Weighted clusters for the spin-1/2 Heisenberg model on the doubly decorated honeycomb lattice, J = (1, 1)

Spins 1/2 sit on the infinite honeycomb lattice with two extra sites in a row on every bond. Its 2D cell has eight sites (A1, A2, B1 to B6), and B6(−1,0) is B6 shifted by (−1,0) cells. Each cell's nine bonds form two symmetry classes:
class 1, J₁ = 1: A1–B1, A1–B2, A1–B3, A2–B4, A2–B5, A2–B6 (making three-arm stars)
class 2, J₂ = 1: B1–B4, B2–B6(−1,0), B3–B5(0,−1) (making dimers)
H = Σ J Sᵢ·Sⱼ counts each bond once, with ħ = 1. Bound the ground-state energy per site, e.

Bounds are rounded outwards (lower ones down, upper ones up). Gaps and percentages come from the printed numbers.

Let c₁, c₂ be the means of ⟨S·S⟩ over each class. Then e = 0.75 c₁ + 0.375 c₂. Adding angular momenta shows c₁ + c₂ ≥ −1 on a two-arm star (B1, A1, B4) and 3c₁ ≥ −5/4 on a three-arm star (A1, B1, B2, B3). Multiplying by 0.375 and 0.125 and summing gives e ≥ −0.5313.

Any state bounds e from above. These repeat a unit along the given cell vectors, perhaps with commuting or disjoint gates on top, so that interval arithmetic can evaluate them on the infinite lattice.
optimized unit | repeated by | e ≤
eight unentangled spins | (1,0) (0,1) | −0.2812
eight spins with 9 commuting gates exp(−iθSᶻSᶻ), one a bond, in local axes | (1,0) (0,1) | −0.4308
one 16-site cluster | (1,0) (1,−2) | −0.4372
one 16-site cluster joined by three 4-site gates | (1,0) (1,−2) | −0.4563

For Anderson's cluster bound, spread one cell's total couplings, 6 for c₁ and 3 for c₂, over the matching terms in a cluster, to make an operator W. Averaged over its symmetry copies, ⟨W⟩ = 8e in the ground state, so e ≥ λ/8 for its lowest eigenvalue λ. The weights can be tuned, and other terms added with weights that cancel over equivalent places, since neither changes that average. These are six of 29 clusters tried with tuned weights, each the best trade-off of bound and simplicity in its size range, except IV, picked as a weaker contrast:
I, A1 with its three neighbours and one further site: A1, B1, B4, B2, B3
II, A1 with its three neighbours and four further sites: A1, B1, B2, B3, B5(0,−1), B6(−1,0), A2(−1,0), A2(0,−1)
III, A1 with its three neighbours and six further sites: A1, B1, B2, B3, B4, B5(0,−1), B6(−1,0), A2, A2(−1,0), A2(0,−1)
IV, a class-2 bond with its two neighbours and eight further sites: B1, B4, A1, A2, B2, B3, B5, B6, B2(1,0), B3(0,1), B5(0,−1), B6(−1,0)
V, A1 with its three neighbours and nine further sites: A1, B1, B4, B2, B3, B5(0,−1), B6(−1,0), A2(−1,0), A2(0,−1), B4(−1,0), B4(0,−1), B5(−1,0), B6(0,−1)
VI, a class-2 bond with its two neighbours and twelve further sites: B1, B4, A1, A2, B2, B3, B5, B6, B2(1,0), B3(0,1), B5(0,−1), B6(−1,0), A1(1,0), A1(0,1), A2(−1,0), A2(0,−1)

The table has certified lower bounds on e, with the number of free weights in brackets. The gap is from a row's best bound to the best trial state's energy, relative to that energy's magnitude, 0.4563.
cluster | sites | bonds by class | equal weights | tuned weights | added pair terms | added four-site terms | gap | seconds
I | 5 | 3+1 | −0.5516 | −0.5196 (1) | −0.5107 (2) | −0.5075 (3) | 11% | <0.1
II | 8 | 5+2 | −0.5008 | −0.4847 (2) | −0.4798 (6) | −0.4793 (24) | 5.0% | 0.3
III | 10 | 6+3 | −0.5058 | −0.4772 (1) | −0.4772 (2) | none free | 4.6% | 0.2
IV | 12 | 6+5 | −0.4938 | −0.4795 (2) | −0.4766 (7) | −0.4761 (42) | 4.3% | 1
V | 13 | 9+3 | −0.5035 | −0.4770 (5) | −0.4723 (24) | not run | 3.5% | 2
VI | 16 | 10+5 | −0.5020 | −0.4731 (3) | −0.4713 (15) | not run | 3.3% | 20
On VI, tuned weights close 63% of the gap from −0.5020 and added pair terms 3.9%.

Number the sites of III from 1 to 10. Each row's terms share its weight evenly.
for | terms | equal weight | mean in a ground state of that W | tuned weight
c₁ | 1–2, 1–3, 1–4 | 3 | −0.382 | 4.9
c₁ | 5–8, 6–10, 7–9 | 3 | −0.591 | 1.1
c₂ | 2–5, 3–7, 4–6 | 3 | −0.375 | 3
Equal weights let c₁ be −0.591 on 5–8 but −0.382 on the equivalent 1–2. Tuning gives these two terms the weights 0.37 and 1.6, and both means become −0.379 in a mixture of the tuned W's lowest states. For total Sᶻ = 0, 1, 2, 3, 4, W's lowest levels are −3.8171, −3.8171, −3.4106, −2.3714, −1.1863, and no other sector goes below the least of them. With these rounded weights, interval Cholesky factorization proves W ≥ −3.8172, so e ≥ −0.4772.

The best lower bound is the table's entry for VI with added pair terms, whose certificate isn't printed. So −0.4713 ≤ e ≤ −0.4563, which is 0.1751 to 0.1901 below the unentangled state's −0.2812. Quantum Monte Carlo on 800 sites at temperature 1/40 gives an uncertified −0.4625 ± 0.0001, 59% of the way from the lower bound to the upper.
uncertified mean | optimum of cluster VI | best trial state | difference × coefficient in e
c₁ | −0.3697 | −0.3546 | 0.0113
c₂ | −0.5172 | −0.5078 | 0.0035
The last column adds up to 0.0148, which differs from cluster VI's gap of 0.0150 owing to rounding.

Retuning cluster V, without added terms, at other values of J₂ gives these bounds, beside its uncertified means:
J₂ | e ≥ | c₁ | c₂
0.25 | −0.3438 | −0.41 | −0.39
0.5 | −0.3839 | −0.40 | −0.46
0.75 | −0.4287 | −0.38 | −0.50
1.25 | −0.5280 | −0.36 | −0.56
1.5 | −0.5814 | −0.34 | −0.58
2 | −0.6939 | −0.31 | −0.62
Used as a trial state at another J₂, the original ground state has energy e + (0.375 c₂)(J₂ − 1), which can't be below that row's bound. Since e ≤ −0.4563, J₂ = 2 gives c₂ ≥ (−0.6939 + 0.4563)/0.375 ≥ −0.634 and J₂ = 0.25 gives c₂ ≤ (−0.3438 + 0.4563)/(−0.28125) ≤ −0.400.